Raising a lower bound a few operators at a time: one O–O σ bond and four lone pairs of methyl hydroperoxide

Methyl hydroperoxide (CH₄O₂, SMILES COO, with its heavy atoms numbered from the left). Bond lengths in Å: O2–O3 1.43. We keep 10 electrons in 6 delocalized RHF/cc-pVDZ orbitals, named by their main parts, and freeze the other 16. Filled in the mean field: 1 = sp(O2) + sp(O3) + σ(O2–O3), 2 = sp(O2) − sp(O3), 3 = p(O2) + p(O3), 4 = sp(O2) + sp(O3) − σ(O2–O3), 5 = p(O2) − p(O3). Empty: 6 = σ*(O2–O3).

Let a_p and b_p remove an up and a down electron from orbital p, and E_pq = a_p†a_q + b_p†b_q. Then H = Σ h_pq E_pq + ½ Σ (pq|rs) (E_pq E_rs − δ_qr E_ps) is defined by these rounded integrals, with h_pq = h_qp and (pq|rs) = (qp|rs) = (rs|pq). Any others are set to zero. That can drop small repulsion integrals, apart from their mean field, which we add to h. With that and the rounding, this H is only a model of the active space. Energies are in millihartree.
h11 = −6053, h22 = −5458, h33 = −5147, h44 = −5176, h55 = −5004, h66 = −5257, h12 = 4, h14 = 286, h16 = −14, h24 = −4, h26 = −363, h35 = 5, h46 = 7
(11|11) = 706, (11|22) = 591, (11|33) = 572, (11|44) = 564, (11|55) = 561, (11|66) = 674, (22|22) = 601, (22|33) = 524, (22|44) = 562, (22|55) = 533, (22|66) = 581, (33|33) = 557, (33|44) = 515, (33|55) = 558, (33|66) = 577, (44|44) = 575, (44|55) = 525, (44|66) = 595, (55|55) = 568, (55|66) = 578, (66|66) = 714
(12|12) = 176, (13|13) = 67, (14|14) = 68, (15|15) = 42, (16|16) = 125, (23|23) = 50, (24|24) = 170, (25|25) = 63, (26|26) = 60, (34|34) = 24, (35|35) = 228, (36|36) = 26, (45|45) = 28, (46|46) = 152, (56|56) = 28
(11|14) = −68, (11|16) = 6, (11|24) = 4, (11|26) = 96, (22|12) = −4, (22|14) = 20, (22|26) = 29, (22|35) = −4, (33|14) = −30, (33|16) = 4, (33|26) = 43, (33|35) = 4, (33|46) = −4, (44|14) = −4, (55|14) = −17, (55|26) = 33, (66|12) = 4, (66|14) = −67, (66|16) = 8, (66|24) = 5, (66|26) = 63, (66|35) = 6, (66|46) = −7
(12|14) = 4, (12|16) = 106, (12|24) = 135, (12|35) = 153, (12|46) = −108, (13|25) = 57, (13|34) = 7, (13|56) = 30, (14|26) = −37, (15|23) = 43, (15|36) = 23, (15|45) = 16, (16|24) = 42, (16|35) = 109, (16|46) = −85, (23|36) = 14, (23|45) = 28, (24|35) = 145, (24|46) = −125, (25|34) = 24, (25|56) = 15, (34|56) = −12, (35|46) = −149, (36|45) = −8

E₀ is the lowest energy of this finite-basis H for 10 electrons with total spin 0. ⟨H⟩ is linear in the moments γ_pq = ⟨E_pq⟩ and Γ(pq|rs) = ⟨E_pq E_rs⟩ − δ_qr γ_ps, the spin-free one- and two-electron reduced density matrices (RDMs). As H is real, we can take the state to be real, with γ_pq = γ_qp and Γ(pq|rs) = Γ(rs|pq) = Γ(qp|sr). Minimizing ⟨H⟩ over all values of the moments that meet a chosen set of necessary conditions is a semidefinite program, and gives a lower bound (the variational 2-RDM method, or bootstrap).

Our operators are the excitations E_pq, the triplet excitations M_pq = √6 b_p†a_q, the singlet pairs S_pq = b_q a_p + b_p a_q, the triplet pairs T_pq = √6 a_q a_p, the hole pairs S† and T†, and c_p = √2 a_p and c†. The square roots only clear fractions. Averaging a state over all directions of its spin leaves γ and Γ unchanged, so we always do so, for trial states too. Then γ and Γ determine the averages of our operators' products. Normal ordering gives
⟨E_pq†E_rs⟩ = δ_pr γ_qs + Γ(qp|rs)
⟨M_pq†M_rs⟩ = 3δ_pr γ_qs − Γ(qp|rs) − 2Γ(qs|rp)
⟨S_pq†S_rs⟩ = Γ(pr|qs) + Γ(ps|qr)
⟨T_pq†T_rs⟩ = Γ(pr|qs) − Γ(ps|qr)
For holes, add 2δ_pq w_rs + 2δ_rs w_pq − δ_ps w_rq − δ_rq w_ps to each Γ(pq|rs), where w = δ − γ.

The N-representability conditions that we impose are:
- Sum rules, two for the number of electrons and one for the total spin: Σ γ_pp = 10, Σ_r Γ(pq|rr) = 9γ_pq and Σ_r Γ(pr|rq) = −3γ_pq.
- Box bounds: 0 ≤ γ_pp ≤ 2, 0 ≤ Γ(pp|qq) ≤ 4, and any other γ is within ±1 and Γ within ±2.
- ⟨A†A⟩ ≥ 0 for each single operator A above.
- The square O†O has ⟨O†O⟩ ≥ 0 for every real combination O of the operators in a chosen basis, so that their moment matrix ⟨A†B⟩ is positive semidefinite. It has a block for each type of operator, and the constant 1 counts as type E. Complete blocks give the P (S, T), Q (S†, T†) and G (E, M) conditions. With only two holes, Q alone would already be exact.

This H is small enough to diagonalize, so we do that first. To make a trial state, we take the main kets of the exact lowest state, and optimize and round their amplitudes. This trial state, which we don't normalize, gives an upper bound. In its kets, pq creates the singlet pair a_p†b_q† + a_q†b_p†, and pp creates a_p†b_p†.
ψ = 500|11 22 33 44 55⟩ − 69|11 22 33 55 66⟩ − 30|14 22 33 55 66⟩ − 26|22 33 44 55 66⟩ − 14|11 22 33 44 66⟩ − 13|11 33 44 55 66⟩ − 6|11 22 44 55 66⟩ + 5|11 26 33 44 55⟩
Its energy is U ≈ −30521.431, and its correlation energy, counted from its first ket, is 40. The orbitals hold 1.99, 2.00, 2.00, 1.96, 2.00 and 0.06 electrons, each rounded separately. By the gap we mean U minus the lower bound, and by a gain or loss a rise or fall of the lower bound. We also solve with complete blocks beforehand, and use that bound and E₀ to judge our progress and decide when to stop.

We start with the operators that act only within orbitals {1, 2, 4, 6}:
Block E: 1, E11, E12, E14, E16, E21, E22, E24, E26, E41, E42, E44, E46, E61, E62, E64, E66
Block M: M11, M12, M14, M16, M21, M22, M24, M26, M41, M42, M44, M46, M61, M62, M64, M66
Block S: S11, S12, S14, S16, S22, S24, S26, S44, S46, S66
Block S†: S11†, S12†, S14†, S16†, S22†, S24†, S26†, S44†, S46†, S66†
Block T: T12, T14, T16, T24, T26, T46
Block T†: T12†, T14†, T16†, T24†, T26†, T46†
Block c: all but c3 and c5
Block c†: all but c3† and c5†
The bound is then −38315.

At each step we look for single operators or small groups that would rule out the current minimizer, and shortlist them, mainly by cheap estimates that use ψ. We try each candidate by solving again, and keep the one that raises the bound most per operator. Those that we show or work through are picked afterwards: the winner, and a sample that favours large gains and violations. Choices are made before rounding, and ties or very near ties are broken arbitrarily. Gains, losses and computed bounds follow from the rounded gaps, so a very small gain or loss shows as zero. Moments, matrix entries, weights and other diagnostics are each rounded from unrounded values, so they can disagree in the last digits, or show as zero when small. Numbers are computed in floating point unless they are called proved. Proved bounds are rounded outwards, and the windows between them come from the printed numbers, as do percentages. By the minimizer we mean the optimal moments, taken near their analytic centre if they aren't unique.

The dual solution is a certificate: it writes ⟨H⟩ as the bound plus nonnegative terms, such as weighted squares. A term's slack is its value in ψ, so the slacks add up to the gap and show where the bound, or ψ, falls short. In a tight certificate, an operator's square can therefore have a large weight only if the operator nearly annihilates ψ. A certificate's split into squares isn't unique, so squares that we quote in different places can come from different splits.

Step 1. The gap is 7794. We try 19 candidates.
Terms with most slack, taking at most one from each block: 306(2 + Γ(12|35)) has 612; 306(2 + Γ(12|53)) has 612; 298(2 − Γ(35|46)) has 596.
The off-diagonal moments that lower the minimizer's energy most, relative to ψ, are Γ(12|35) = −2 (0.00 in ψ; coefficient 306 in ⟨H⟩, counting every term with this moment), Γ(12|53) = −2 (0.00 in ψ; coefficient 306 in ⟨H⟩) and Γ(35|46) = 2 (0.00 in ψ; coefficient −298 in ⟨H⟩).
As a check, we then solve for each operator not yet in block E, with these gains: E13 → 0; E15 → 0; E23 → 0; E25 → 0; E31 → 0; E32 → 0; E33 → 122; E34 → 0; E35 → 4396; E36 → 0; E43 → 0; E45 → 0; E51 → 0; E52 → 0; E53 → 4349; E54 → 0; E55 → 122; E56 → 0; E63 → 0; E65 → 0.
And for each not yet in block M: M13 → 0; M15 → 0; M23 → 0; M25 → 0; M31 → 0; M32 → 0; M33 → 55; M34 → 0; M35 → 1347; M36 → 0; M43 → 0; M45 → 0; M51 → 0; M52 → 0; M53 → 1337; M54 → 0; M55 → 55; M56 → 0; M63 → 0; M65 → 0.
The best of these is also the best of our candidates. We keep E35, which moves an electron from p(O2) − p(O3) to p(O2) + p(O3). Since E35 puts an electron into the nearly full p(O2) + p(O3), it nearly annihilates ψ, and its square averages to only 0.0003 there. The new certificate has E35 in the square of E35 + 0.29 E12 + 0.29 E21 − 0.28 E46 + …, with weight 532, and its cross terms with E35 supply all of the coefficient 306 of Γ(12|53) in ⟨H⟩.

Step 2. The gap is 3398. We try 18 candidates, and show 10.
Slack in each block or other part of the certificate, leaving out any that rounds to zero: box bounds 3297, single operators 1, E 88, M 3, S† 9.
Terms with most slack: 228(2 + Γ(35|35)) has 456; 114(2 + Γ(13|25)) has 228.
(a) The minimizer has Γ(35|35) = −2 (0.00 in ψ; coefficient 228 in ⟨H⟩), γ33 = 1.81, γ55 = 2 and Γ(35|53) = −1.81. For O = E35 + E53,
⟨O†O⟩ = [γ55 + Γ(35|53)] + [γ33 + Γ(35|53)] + 2Γ(35|35) = 0.19 + 0.00 − 4.00 = −3.81, against less than 0.01 in ψ.
Adding E53 would constrain Γ(35|35), whose box-bound term has slack 456. It gains 556.
(b) The minimizer has Γ(36|45) = 2 (0.00 in ψ; coefficient −16 in ⟨H⟩), γ66 = 0.20, Γ(33|55) = 3.61, Γ(35|46) = 0.47, Γ(44|66) = 0.39 and Γ(46|64) = −0.20. For O = M46 + M53,
⟨O†O⟩ = [3γ66 − 2Γ(44|66) − Γ(46|64)] + [3γ33 − 2Γ(33|55) − Γ(35|53)] − 2[Γ(35|46) + 2Γ(36|45)] = 0.02 + 0.02 − 8.94 = −8.90, against 0.14 in ψ.
Adding M53 would constrain Γ(13|52), Γ(15|32), Γ(13|56), Γ(23|54) and 4 more, whose box-bound terms have slack 228 + 172 + 120 + 112 + 268 = 900. It gains 898.
Gains from other candidates: E13, E25 and E52 → 582; E33 → 140; E55 → 140; M35 → 863; S33 and S55 → 796; S35 → 594; S55 → 280; S35† → 784.
We keep M53, which moves an electron from p(O2) + p(O3) to p(O2) − p(O3) and flips its spin. Since M53 puts an electron into the nearly full p(O2) − p(O3), it nearly annihilates ψ, and its square averages to only 0.0046 there. The new certificate has M53 in the square of M53 − 0.24 M21 − 0.18 M12 − 0.13 M61 + …, with weight 120, and its cross terms with M53 supply all of the coefficient 114 of Γ(13|52) in ⟨H⟩.

Step 3. The gap is 2500. We try 17 candidates, and show 9.
Slack by part: box bounds 2397, E 79, M 17, S† 7.
Terms with most slack: 228(2 + Γ(35|35)) has 456; 114(2 + Γ(13|25)) has 228; 86(2 + Γ(15|23)) has 172.
(a) The minimizer has Γ(35|35) = −2 (0.00 in ψ; coefficient 228 in ⟨H⟩), γ33 = 1.83, γ55 = 1.96 and Γ(35|53) = −1.80. For O = E35 + E53,
⟨O†O⟩ = [γ55 + Γ(35|53)] + [γ33 + Γ(35|53)] + 2Γ(35|35) = 0.16 + 0.03 − 4.00 = −3.81, against less than 0.01 in ψ.
Adding E53 would constrain Γ(35|35), whose box-bound term has slack 456. It gains 538.
(b) The minimizer has Γ(35|35) = −2 (0.00 in ψ; coefficient 228 in ⟨H⟩) and Γ(25|65) = −2 (0.00 in ψ; coefficient 30 in ⟨H⟩). For A = S26†, B = S33† and C = S55†,
⟨A†A⟩ = 2 − γ22 − γ66 + Γ(22|66) + Γ(26|62) = 0.00
⟨A†B⟩ = 2Γ(23|63) = −4, ⟨B†B⟩ = 4 − 4γ33 + 2Γ(33|33) = 0
⟨A†C⟩ = 2Γ(25|65) = −4, ⟨B†C⟩ = 2Γ(35|35) = −4, ⟨C†C⟩ = 4 − 4γ55 + 2Γ(55|55) = 0
So O = A + B + C has ⟨O†O⟩ = −24, against less than 0.1 in ψ.
Adding S33† and S55† would constrain Γ(35|35), Γ(13|13), Γ(25|25), Γ(23|23) and 9 more, whose box-bound terms have slack 456 + 134 + 126 + 100 + 502 = 1318. They gain 1300, and separately they gain 411 and 441.
(c) The minimizer has Γ(23|45) = −2 (0.00 in ψ; coefficient 56 in ⟨H⟩) and Γ(25|43) = −2 (0.00 in ψ; coefficient 48 in ⟨H⟩). For A = S24† and B = S35†,
⟨A†A⟩ = 2 − γ22 − γ44 + Γ(22|44) + Γ(24|42) = 0
⟨A†B⟩ = Γ(23|45) + Γ(25|43) = −4, ⟨B†B⟩ = 2 − γ33 − γ55 + Γ(33|55) + Γ(35|53) = 0
So O = A + B has ⟨O†O⟩ = −8.0, against 0 in ψ.
Adding S35† would constrain Γ(13|25), Γ(15|23), Γ(13|65), Γ(23|45) and 4 more, whose box-bound terms have slack 228 + 172 + 120 + 112 + 268 = 900. It gains 784.
Gains from other candidates: M13 and M52 → 256; M13 and M56 → 138; M33 → 72; M35 → 461; M55 → 72; S35 → 594.
We keep S35†, which puts a singlet pair into p(O2) + p(O3) and p(O2) − p(O3). The new certificate has S35† in the square of S35† + 0.83 S12† + 0.47 S24† + 0.45 S16† + …, with weight 52, and its cross terms with S35† supply all of the coefficient 86 of Γ(15|23) in ⟨H⟩.

Step 4. The gap is 1716. We try 17 candidates, and show 8.
Slack by part: box bounds 1613, E 79, M 17, S† 7.
(a) The minimizer has Γ(35|35) = −2 (0.00 in ψ; coefficient 228 in ⟨H⟩) and Γ(25|65) = −2 (0.00 in ψ; coefficient 30 in ⟨H⟩). For A = S26†, B = S33† and C = S55†,
⟨A†A⟩ = 2 − γ22 − γ66 + Γ(22|66) + Γ(26|62) = 0.00
⟨A†B⟩ = 2Γ(23|63) = −4, ⟨B†B⟩ = 4 − 4γ33 + 2Γ(33|33) = 0
⟨A†C⟩ = 2Γ(25|65) = −4, ⟨B†C⟩ = 2Γ(35|35) = −4, ⟨C†C⟩ = 4 − 4γ55 + 2Γ(55|55) = 0
So O = A + B + C has ⟨O†O⟩ = −24, against less than 0.1 in ψ.
Adding S33† and S55† would constrain Γ(35|35), Γ(13|13), Γ(25|25), Γ(23|23) and 11 more, whose box-bound terms have slack 456 + 134 + 126 + 100 + 518 = 1334. They gain 1316, and separately they gain 427 and 457.
(b) The minimizer has Γ(35|35) = −2 (0.00 in ψ; coefficient 228 in ⟨H⟩), γ33 = 1.83, γ55 = 1.96, Γ(33|55) = 3.60 and Γ(35|53) = −1.80. For O = M35 − M53,
⟨O†O⟩ = [3γ55 − 2Γ(33|55) − Γ(35|53)] + [3γ33 − 2Γ(33|55) − Γ(35|53)] + 6Γ(35|35) = 0.48 + 0.09 − 12.00 = −11.43, against less than 0.1 in ψ.
Adding M35 would constrain Γ(35|35), whose box-bound term has slack 456. It gains 461.
(c) The minimizer has Γ(15|54) = −2 (−0.02 in ψ; coefficient 32 in ⟨H⟩), Γ(14|55) = −1.98 (0.04 in ψ; coefficient −34 in ⟨H⟩), γ44 = 1.99, Γ(11|44) = 3.98, Γ(14|41) = −1.99 and Γ(55|55) = 1.93. For O = M14 − M55,
⟨O†O⟩ = [3γ44 − 2Γ(11|44) − Γ(14|41)] + [3γ55 − 3Γ(55|55)] + 2[Γ(14|55) + 2Γ(15|54)] = 0.00 + 0.09 − 11.96 = −11.87, against less than 0.1 in ψ.
Adding M55 would constrain Γ(15|54), Γ(26|55), Γ(16|55), Γ(46|55) and Γ(35|55), whose box-bound terms have slack 36 + 23 + 8 + 8 + 3 = 78. It gains 72. The new minimizer satisfies this square mainly by moving Γ(15|54) from −2 to 0.99.
Gains from other candidates: E53 → 538; M33 → 72; S33 → 255; S33 and S55 → 796; S55† → 457.
We keep S33† and S55†. The new certificate has S55† in the square of S55† + 0.81 S33† + 0.23 S22† + 0.15 S11† + …, with weight 70, and its cross terms with S55† supply all of the coefficient 228 of Γ(35|35) in ⟨H⟩.

In tables, O combines the new operators, and perhaps some already in the basis, so that its square has a negative average at the minimizer.

Step 5. The gap is 400. We try 14 candidates, and show 10.
Terms with most slack: the square of E35 − 0.3 E64 + 0.28 E42 + 0.28 E24 + … with weight 469 has 90; 28(2 − Γ(15|23)) has 56; 26(2 − Γ(14|33)) has 51.
Off the diagonal, the energy is lowered most by Γ(13|25) = −2 (0.00 in ψ; coefficient 114 in ⟨H⟩), Γ(26|33) = −2 (0.04 in ψ; coefficient 86 in ⟨H⟩) and Γ(35|46) = 0.49 (0.00 in ψ; coefficient −298 in ⟨H⟩).
The minimizer has Γ(15|54) = −2 (−0.02 in ψ; coefficient 32 in ⟨H⟩), Γ(14|55) = −1.99 (0.04 in ψ; coefficient −34 in ⟨H⟩), γ44 = 1.99, γ55 = 1.93, Γ(11|44) = 3.98, Γ(14|41) = −1.99 and Γ(55|55) = 1.93. For O = M14 − M55,
⟨O†O⟩ = [3γ44 − 2Γ(11|44) − Γ(14|41)] + [3γ55 − 3Γ(55|55)] + 2[Γ(14|55) + 2Γ(15|54)] = 0.00 + 0.00 − 11.98 = −11.98, against less than 0.1 in ψ.
Adding M55 would constrain Γ(15|54), Γ(26|55), Γ(16|55), Γ(46|55) and Γ(25|56), whose box-bound terms have slack 36 + 18 + 9 + 9 + 2 = 74. It gains 56.
Other candidates:
add | O | ⟨O†O⟩ | in ψ | gain
E13, E43, E56 | E13 − E43 + E56 | −12 | 0.1 | 80
E33 | E33 + 0.9 E16 + 0.9 E26 − 0.6 E22 | −6.5 | 0.68 | 124
E55 | E55 − 0.9 E16 − 0.9 E26 − 0.6 E22 | −6.5 | 0.63 | 124
M33 | M14 + M33 | −12 | <0.1 | 56
M35 | M16 − 0.7 M35 | −1.0 | 0.04 | 22
M51, M54 | M51 − M54 | −12 | <0.1 | 75
S13†, S34† | S13† − S34† | −8.0 | 0 | 72
T35 | T16 + T35 − T46 | −9.2 | 6.1 | 41
T35† | T16† + T35† | −8.0 | 0 | 116
We keep E33, which counts the electrons in p(O2) + p(O3). The new certificate has E33 in the square of E14 − 0.49 E41 − 0.38 E26 − 0.06 E33 + …, with weight 418, and its cross terms with E33 supply −26 of the coefficient −60 of Γ(14|33) in ⟨H⟩.

Step 6. The gap is 276.4. We try 13 candidates, and show 7.
Slack by part: box bounds 156, E 90, M 21, S† 9.
Terms with most slack: the square of E35 − 0.3 E64 − 0.29 E46 + 0.28 E42 + … with weight 474 has 89; 21(2 + Γ(13|25)) has 42.
(a) The minimizer has Γ(13|25) = −2 (0.00 in ψ; coefficient 114 in ⟨H⟩), γ22 = 2.00, γ55 = 1.93, Γ(11|55) = 3.86, Γ(15|23) = 2, Γ(15|51) = −1.93, Γ(22|33) = 3.59 and Γ(23|32) = −1.80. For O = M15 − 0.9 M32,
⟨O†O⟩ = [3γ55 − 2Γ(11|55) − Γ(15|51)] + 0.81[3γ22 − 2Γ(22|33) − Γ(23|32)] + 1.8[2Γ(13|25) + Γ(15|23)] = 0.00 + 0.50 − 3.60 = −3.10, against 0.04 in ψ.
Adding M15 and M32 would constrain Γ(13|25) and Γ(15|23), whose box-bound terms have slack 42 + 14 = 56. They gain 53.3, though neither helps alone.
(b) The minimizer has Γ(13|25) = −2 (0.00 in ψ; coefficient 114 in ⟨H⟩) and Γ(15|23) = 2 (0.00 in ψ; coefficient 86 in ⟨H⟩). For A = T12† and B = T35†,
⟨A†A⟩ = 6 − 3γ11 − 3γ22 + Γ(11|22) − Γ(12|21) = 0
⟨A†B⟩ = Γ(13|25) − Γ(15|23) = −4, ⟨B†B⟩ = 6 − 3γ33 − 3γ55 + Γ(33|55) − Γ(35|53) = 0
So O = A + B has ⟨O†O⟩ = −8.0, against 0 in ψ.
Adding T35† would constrain Γ(13|25), Γ(15|63), Γ(36|54), Γ(23|45) and Γ(15|23), whose box-bound terms have slack 42 + 28 + 16 + 16 + 14 = 116. It gains 116.0.
Gains from other candidates: E53 → 95.0; M15, M32 and M45 → 104.7; M33 → 40.0; M35 → 22.3; T35 → 40.5.
We keep T35†, which puts a triplet pair into p(O2) + p(O3) and p(O2) − p(O3).

If a square averages to −v at the minimizer, forcing it up to zero should raise the bound by about kv²/2, where k is its stiffness. A new operator often gains more than that, since it allows other squares too. One extra solve gives the stiffness of every square: 1/k = gᵀ(∇²Φ)⁻¹g, where g is the gradient of that average with respect to the independent moments, and Φ = −μ Σ log det is the interior-point solver's barrier, summed over the blocks and scalar inequalities, at the central path's point with μ = gap/200. These estimates can be a poor guide, so we leave them out at steps where box bounds account for much of the gap, and out of a step's table, or its set of worked examples, if that has an estimate far above the gap.

Step 7. The gap is 160.4. We try 12 candidates, and show 9.
Terms with most slack: the square of E35 − 0.3 E64 − 0.29 E46 + 0.28 E42 + … with weight 474 has 89; 18(2 + Γ(15|54)) has 36; the square of M53 − 0.33 M21 − 0.25 M12 − 0.17 M61 + … with weight 86 has 21.
(a) The minimizer has Γ(35|46) = 0.49 (0.00 in ψ; coefficient −298 in ⟨H⟩), γ33 = 1.80, γ66 = 0.28, Γ(35|53) = −1.73 and Γ(46|64) = −0.27. For O = E46 − 0.9 E53,
⟨O†O⟩ = [γ66 + Γ(46|64)] + 0.81[γ33 + Γ(35|53)] − 1.8Γ(35|46) = 0.01 + 0.06 − 0.88 = −0.81, against 0.045 in ψ.
Adding E53 would give the enlarged matrix the lowest eigenvalue −0.56, whose eigenvector's square has stiffness 700, which suggests a gain of 110. It gains 95.0.
(b) The minimizer has Γ(13|34) = 1.99 (−0.02 in ψ; coefficient 14 in ⟨H⟩), γ44 = 1.99, Γ(11|44) = 3.98, Γ(14|33) = 0.02, Γ(14|41) = −1.99 and Γ(33|33) = 1.80. For O = M14 + M33,
⟨O†O⟩ = [3γ44 − 2Γ(11|44) − Γ(14|41)] + [3γ33 − 3Γ(33|33)] − 2[2Γ(13|34) + Γ(14|33)] = 0.00 + 0.00 − 8.00 = −8.00, against 0.02 in ψ.
Adding M33 would give eigenvalue −7.6 and stiffness 1.3, so we expect 38. It gains 40.0.
Gains from other candidates: E13 and E43 → 35.7; M35 → 22.3; M51 and M54 → 31.8; M55 → 40.0; S13† and S34† → 36.1; T15† and T45† → 35.7; T25† and T56† → 3.9.
We keep E53, which moves an electron from p(O2) + p(O3) to p(O2) − p(O3). The new certificate has E53 in the square of E46 − 0.72 E16 − 0.58 E35 − 0.43 E53 + …, with weight 271, and its cross terms with E53 supply −234 of the coefficient −298 of Γ(35|46) in ⟨H⟩.

Step 8. The gap is 65.4. We try 12 candidates, and show 9.
Slack by part: box bounds 39, E 1, M 22, S† 3.
Terms with most slack: 18(2 + Γ(15|54)) has 36; the square of M53 − 0.31 M21 − 0.23 M12 − 0.19 M61 + … with weight 81 has 22.
Off the diagonal, the energy is lowered most by Γ(15|54) = −2 (−0.02 in ψ; coefficient 32 in ⟨H⟩), Γ(25|56) = −1.96 (−0.02 in ψ; coefficient 30 in ⟨H⟩) and Γ(13|56) = −0.55 (0.00 in ψ; coefficient 60 in ⟨H⟩).
add | O | ⟨O†O⟩ | in ψ | gain
E31, E34 | E31 − E34 | −4.0 | <0.01 | 35.5
M15, M45 | M15 − M45 | −3.7 | 0.30 | 32.8
M33 | M26 + M33 | −7.9 | <0.01 | 39.5
M35 | M16 − M35 | −2.2 | 0.04 | 25.1
M55 | M26 − M55 | −7.9 | <0.01 | 39.5
S15†, S45† | S15† + S45† | −4.0 | 0 | 35.6
S23†, S36† | S23† − S36† | −4.0 | 0 | 3.9
S25†, S56† | S25† + S56† | −4.0 | 0 | 3.9
T25†, T56† | T25† + T56† | −4.0 | 0 | 3.9
We keep M33, which flips the spin in p(O2) + p(O3).

Step 9. The gap is 25.88. We try 12 candidates, and show 8.
Terms with most slack: the square of M53 − 0.32 M21 − 0.24 M12 − 0.19 M61 + … with weight 81 has 22.
(a) The minimizer has Γ(13|56) = −0.55 (0.00 in ψ; coefficient 60 in ⟨H⟩), γ55 = 1.91, γ66 = 0.15, Γ(11|66) = 0.26, Γ(16|53) = 0.00, Γ(16|61) = −0.13, Γ(33|55) = 3.82 and Γ(35|53) = −1.91. For O = M16 − M35,
⟨O†O⟩ = [3γ66 − 2Γ(11|66) − Γ(16|61)] + [3γ55 − 2Γ(33|55) − Γ(35|53)] + 2[2Γ(13|56) + Γ(16|53)] = 0.06 + 0.00 − 2.20 = −2.14, against 0.04 in ψ.
Adding M35 would give eigenvalue −1.2 and stiffness 51, so we expect 37, except that a gain can't exceed the gap. It gains 25.13.
(b) The minimizer has Γ(13|56) = −0.55 (0.00 in ψ; coefficient 60 in ⟨H⟩) and Γ(56|56) = −0.40 (−0.05 in ψ; coefficient 28 in ⟨H⟩). For A = M31, B = M56 and C = M65,
⟨A†A⟩ = 3γ11 − 2Γ(11|33) − Γ(13|31) = 0.00
⟨A†B⟩ = −Γ(13|56) − 2Γ(16|53) = 0.55, ⟨B†B⟩ = 3γ66 − 2Γ(55|66) − Γ(56|65) = 0.26
⟨A†C⟩ = −Γ(13|65) − 2Γ(15|63) = 0.00, ⟨B†C⟩ = −3Γ(56|56) = 1.20, ⟨C†C⟩ = 3γ55 − 2Γ(55|66) − Γ(56|65) = 5.56
So O = A − B + 0.2C has ⟨O†O⟩ = −1.1, against 0.17 in ψ.
Adding M31, M56 and M65 would give eigenvalue −0.53 and stiffness 190, so we expect 27, except that a gain can't exceed the gap. They gain 18.76, though none of them helps alone.
(c) The minimizer has Γ(13|56) = −0.55 (0.00 in ψ; coefficient 60 in ⟨H⟩). For A = T15† and B = T36†,
⟨A†A⟩ = 6 − 3γ11 − 3γ55 + Γ(11|55) − Γ(15|51) = 0
⟨A†B⟩ = Γ(13|56) − Γ(16|53) = −0.56, ⟨B†B⟩ = 6 − 3γ33 − 3γ66 + Γ(33|66) − Γ(36|63) = 0
So O = A + B has ⟨O†O⟩ = −1.1, against 0 in ψ.
Adding T15† and T36† would give eigenvalue −0.56 and stiffness 160, so we expect 25. They gain 19.02, though neither helps alone.
Gains from other candidates: E13 and E65 → 9.34; E31 and E56 → 18.74; M31 and M56 → 17.91; S15† and S36† → 18.94; T15†, T36† and T45† → 25.00.
We keep M35, which moves an electron from p(O2) − p(O3) to p(O2) + p(O3) and flips its spin. The new certificate has M35 in the square of M35 − 0.74 M12 + 0.62 M53 − 0.61 M16 + …, with weight 26, and its cross terms with M35 supply 78 of the coefficient 114 of Γ(13|52) in ⟨H⟩.

Step 10. The gap is 0.746. We try 12 candidates, and show 7.
Slack by part: E 0.61, M 0.03, S† 0.11.
Terms with most slack: the square of E46 − 0.93 E35 − 0.77 E12 − 0.71 E24 + … with weight 201 has 0.54; the square of S55† + 0.9 S33† + 0.73 S11† + 0.58 S22† + … with weight 73 has 0.11.
add | lowest eigenvector of the enlarged matrix | eigenvalue −v | eigenvector's square in ψ | k | kv²/2 | gain
E15, E32, E51 | 0.7 E51 − 0.7 E32 − 0.2 E15 | −0.0015 | 0.00060 | 51000 | 0.057 | 0.035
E23, E32, E51 | 0.7 E32 − 0.6 E51 − 0.3 E23 | −0.0015 | 0.00061 | 54000 | 0.061 | 0.048
S15†, S23† | 0.7 S15† + 0.7 S23† | −0.0026 | 0 | 53000 | 0.18 | 0.060
T13†, T25† | 0.7 T13† + 0.7 T25† | −0.0039 | 0 | 35000 | 0.27 | 0.091
T13†, T25†, T34† | 0.7 T25† + 0.6 T13† − 0.3 T34† | −0.0044 | 0 | 22000 | 0.21 | 0.092
T25†, T34† | 0.7 T25† − 0.7 T34† | −0.0021 | 0 | 52000 | 0.11 | 0.087
T34†, T45† | 0.7 T34† + 0.7 T45† | −0.0022 | 0 | 4100 | 0.010 | 0.009
We keep T13† and T25†.

Step 11. The gap is 0.655. We try 12 candidates, and show 8.
(a) For A = T13† and B = T34†,
⟨A†A⟩ = 6 − 3γ11 − 3γ33 + Γ(11|33) − Γ(13|31) = 0
⟨A†B⟩ = 3γ14 + Γ(13|34) − Γ(14|33) = −0.00020, ⟨B†B⟩ = 6 − 3γ33 − 3γ44 + Γ(33|44) − Γ(34|43) = 0
So O = A + B has ⟨O†O⟩ = −0.00040, against 0 in ψ.
Adding T34† would give eigenvalue −0.00020 and stiffness 25000, so we expect 0.001. It gains 0.001.
(b) The minimizer has Γ(12|35) = −0.0012 (0.0000 in ψ; coefficient 306 in ⟨H⟩) and Γ(15|32) = −0.0012 (0.0000 in ψ; coefficient 86 in ⟨H⟩). For A = S13† and B = S25†,
⟨A†A⟩ = 2 − γ11 − γ33 + Γ(11|33) + Γ(13|31) = 0
⟨A†B⟩ = Γ(12|35) + Γ(15|32) = −0.0024, ⟨B†B⟩ = 2 − γ22 − γ55 + Γ(22|55) + Γ(25|52) = 0
So O = A + B has ⟨O†O⟩ = −0.0048, against 0 in ψ.
Adding S13† and S25† would give eigenvalue −0.0024 and stiffness 130000, so we expect 0.37. They gain 0.361, though neither helps alone.
(c) The minimizer has Γ(13|52) = 0.0024 (0.0000 in ψ; coefficient 114 in ⟨H⟩) and Γ(12|53) = −0.0012 (0.0000 in ψ; coefficient 306 in ⟨H⟩). For A = T15† and B = T23†,
⟨A†A⟩ = 6 − 3γ11 − 3γ55 + Γ(11|55) − Γ(15|51) = 0
⟨A†B⟩ = Γ(12|53) − Γ(13|52) = −0.0037, ⟨B†B⟩ = 6 − 3γ22 − 3γ33 + Γ(22|33) − Γ(23|32) = 0
So O = A + B has ⟨O†O⟩ = −0.0074, against 0 in ψ.
Adding T15† and T23† would give eigenvalue −0.0037 and stiffness 49000, so we expect 0.34. They gain 0.275, and separately they gain 0.009 and 0.001.
Gains from other candidates: S13†, S25† and S34† → 0.377; T15† → 0.009; T23† → 0.001; T36† and T56† → 0.011; T45† → 0.009.
We keep S13† and S25†. The new certificate has S13† in the square of S13† + 0.61 S25†, with weight 238, and its cross terms with S13† supply 291 of the coefficient 306 of Γ(12|35) in ⟨H⟩.

Step 12. The gap is 0.294. We try 18 candidates, and show 10.
Terms with most slack: the square of E46 − 0.88 E24 − 0.69 E16 − 0.61 E35 + … with weight 262 has 0.20; the square of S55† + 0.85 S33† + 0.12 S11† + 0.11 S12† + … with weight 105 has 0.07.
(a) The minimizer has γ66 = 0.0611 (0.0595 in ψ) and Γ(35|66) = −0.0032 (0.0000 in ψ; coefficient 12 in ⟨H⟩). For A = T36† and B = T56†,
⟨A†A⟩ = 6 − 3γ33 − 3γ66 + Γ(33|66) − Γ(36|63) = 0
⟨A†B⟩ = −3γ35 + Γ(35|66) − Γ(36|65) = −0.0046, ⟨B†B⟩ = 6 − 3γ55 − 3γ66 + Γ(55|66) − Γ(56|65) = 0
So O = A + B has ⟨O†O⟩ = −0.0092, against 0 in ψ.
Adding T36† and T56† would give eigenvalue −0.0047 and stiffness 1500, so we expect 0.017. They gain 0.022, and separately they gain 0.000 and 0.006.
(b) The minimizer has γ66 = 0.0611 (0.0595 in ψ) and Γ(16|35) = −0.0004 (0.0000 in ψ; coefficient 218 in ⟨H⟩). For A = S13† and B = S56†,
⟨A†A⟩ = 2 − γ11 − γ33 + Γ(11|33) + Γ(13|31) = 0
⟨A†B⟩ = Γ(15|36) + Γ(16|35) = −0.0008, ⟨B†B⟩ = 2 − γ55 − γ66 + Γ(55|66) + Γ(56|65) = 0
So O = A + B has ⟨O†O⟩ = −0.0016, against 0 in ψ.
Adding S56† would give eigenvalue −0.00085 and stiffness 88000, so we expect 0.032. It gains 0.031.
(c) For A = T13† and B = T15†,
⟨A†A⟩ = 6 − 3γ11 − 3γ33 + Γ(11|33) − Γ(13|31) = 0
⟨A†B⟩ = −3γ35 + Γ(11|35) − Γ(13|51) = 0.0010, ⟨B†B⟩ = 6 − 3γ11 − 3γ55 + Γ(11|55) − Γ(15|51) = 0
So O = A − B has ⟨O†O⟩ = −0.0020, against 0 in ψ.
Adding T15† would give eigenvalue −0.0010 and stiffness 24000, so we expect 0.012. It gains 0.013.
Gains from other candidates: M36, M56 and M65 → 0.013; S34† → 0.016; S34†, S36† and S56† → 0.061; S34†, S45† and S56† → 0.059; S45† → 0.012; T34† → 0.001; T45† → 0.013.
We keep S56†, which puts a singlet pair into p(O2) − p(O3) and σ*(O2–O3). The new certificate has S56† in the square of S56† + 0.52 S13† − 0.33 S25†, with weight 51, and its cross terms with S56† supply 52 of the coefficient 218 of Γ(16|35) in ⟨H⟩.

Step 13. The gap is 0.263. We try 18 candidates, and show 7.
(a) The minimizer has γ66 = 0.0608 (0.0595 in ψ) and Γ(35|66) = −0.004 (0.000 in ψ; coefficient 12 in ⟨H⟩). For A = T36† and B = T56†,
⟨A†A⟩ = 6 − 3γ33 − 3γ66 + Γ(33|66) − Γ(36|63) = 0
⟨A†B⟩ = −3γ35 + Γ(35|66) − Γ(36|65) = −0.0057, ⟨B†B⟩ = 6 − 3γ55 − 3γ66 + Γ(55|66) − Γ(56|65) = 0
So O = A + B has ⟨O†O⟩ = −0.011, against 0 in ψ.
Adding T36† and T56† would give eigenvalue −0.0057 and stiffness 1300, so we expect 0.021. They gain 0.043, and separately they gain 0.001 and 0.021.
(b) The minimizer has Γ(35|66) = −0.004 (0.000 in ψ; coefficient 12 in ⟨H⟩) and γ66 = 0.0608 (0.0595 in ψ). For A = S36† and B = S56†,
⟨A†A⟩ = 2 − γ33 − γ66 + Γ(33|66) + Γ(36|63) = 0
⟨A†B⟩ = −γ35 + Γ(35|66) + Γ(36|65) = −0.0019, ⟨B†B⟩ = 2 − γ55 − γ66 + Γ(55|66) + Γ(56|65) = 0
So O = A + B has ⟨O†O⟩ = −0.0038, against 0 in ψ.
Adding S36† would give eigenvalue −0.0019 and stiffness 11000, so we expect 0.020. It gains 0.019.
Gains from other candidates: E36, E56 and E65 → 0.016; M36, M56 and M65 → 0.016; T23† → 0.000; T34† and T45† → 0.024; T56† → 0.021.
We keep T36† and T56†.

With 17 operators added, the bound is −30521.651 and the gap is 0.220. We stop here, because little is left to gain in this way.

To judge what completing one block would gain, we can add up kv²/2 over the negative eigenvectors that it would have at the last minimizer:
block | lowest eigenvalue | Σ kv²/2 | gain
E | −0.00045 | 0.014 | 0.029
M | −0.0020 | 0.062 | 0.099
S | 0.0014 | 0 | 0.000
S† | −0.00094 | 0.030 | 0.100
T | 0.015 | 0 | 0.000
T† | −0.0017 | 0.064 | 0.164
Completing every block, which gives all of P, Q and G, would leave a gap of 0.007. Adding the T1 and T2 conditions as well, ⟨O†O + OO†⟩ ≥ 0 for every cubic O, would leave 0.007.

To see which of the first 12 choices still matter, we take each out of the final basis in turn:
operators | gain when added | loss if removed now
E35 | 4396 | 135.9
M53 | 898 | 2.518
S35† | 784 | 900
S33†, S55† | 1316 | 863
E33 | 124 | 49.3
T35† | 116.0 | 116.0
E53 | 95.0 | 70.0
M33 | 39.5 | 35.6
M35 | 25.13 | 17.14
T13†, T25† | 0.091 | 0.486
S13†, S25† | 0.361 | 0.424
S56† | 0.031 | 0.052

A cheaper search takes the candidate with the highest score per operator at each step, without trying the others. Let −v be the lowest eigenvalue that the candidate's block would have at the minimizer, and s the average in ψ of that eigenvector's square. To offset the factors √6, we divide the violations in blocks M, T and T† by 3 before comparing them. From the same start, each score picks up to 14 operators, and stops sooner if it finds no candidate that fits. These are its picks, and the gap after each:
By the violation v: S33† → 7377; S55† → 6475; S35† → 5677; E35 → 1288; E55 → 1164; M53 → 276.4; T35† → 160.4; M33 → 120.4; E53 → 25.88; M35 → 0.746; S15† and S23† → 0.686; S13† and S25† → 0.400.
By the relative violation v/(v + s): S35† → 7010; T35† → 6894; S55† → 6448; S33† → 5561; E35 → 1172; M33 → 1116; E53 → 1008; M35 → 117.8; M53 → 107.9; E33 → 0.746; S13† and S25† → 0.716; S15† → 0.708; S23† → 0.400.
By their product v²/(v + s): S55† → 7349; S33† → 6475; S35† → 5677; E35 → 1288; E55 → 1164; M53 → 276.4; T35† → 160.4; M33 → 120.4; E53 → 25.88; M35 → 0.746; S15† and S23† → 0.686; S13† and S25† → 0.400.
The search above left 0.294 after 14 operators.

The sum-of-squares certificate for the conditions that we chose, rounded to rational numbers and verified in exact arithmetic, proves E₀ ≥ −30521.651. These are some of its main squares:
weight | operator | slack
336 | S14† − 0.45 S26† − 0.13 S11† + 0.09 S22† + … | <0.0001
305 | E46 − 0.77 E24 + 0.76 E21 − 0.49 E12 + … | 0.164
259 | S11† + 0.61 S22† + 0.21 S26† + 0.08 S66† + … | 0.0002
66 | M16 + 0.39 M24 + 0.37 M46 − 0.23 M35 + … | 0.002
61 | M22 + 0.97 M11 + 0.9 M44 + 0.85 M66 + … | <0.0001
33 | M35 − 0.6 M21 − 0.58 M12 + 0.52 M53 + … | 0.002
To see why S11† and S66† go together, note that S11†|22 33 44 55 66⟩ = S66†|11 22 33 44 55⟩. These kets have amplitudes −26 and 500 in ψ, so they cancel in S11† + 0.052 S66†. Its square averages to 0 in ψ, against 0.010 for S11† alone.
The operator M16 + 0.5 M46 puts an electron into the combination of orbitals φ1 + 0.5φ4 (where φ_p is orbital p), which already holds 2.00 electrons. So its square averages to only 0.0033 in ψ, against 0.037 for M16 alone.
The sum M11 + M44 is √6 times the spin-lowering operator of orbital 1 and orbital 4 together, whose spins largely cancel: its square averages to 0 in ψ, against 0.021 for M11 alone.

With the trial state, we have proved −30521.651 ≤ E₀ ≤ −30521.431, a window of 0.220, or 0.55% of ψ's correlation energy. Our earlier diagonalization gave E₀ ≈ −30521.438, so the lower bound is off by 0.213 and the upper by 0.007.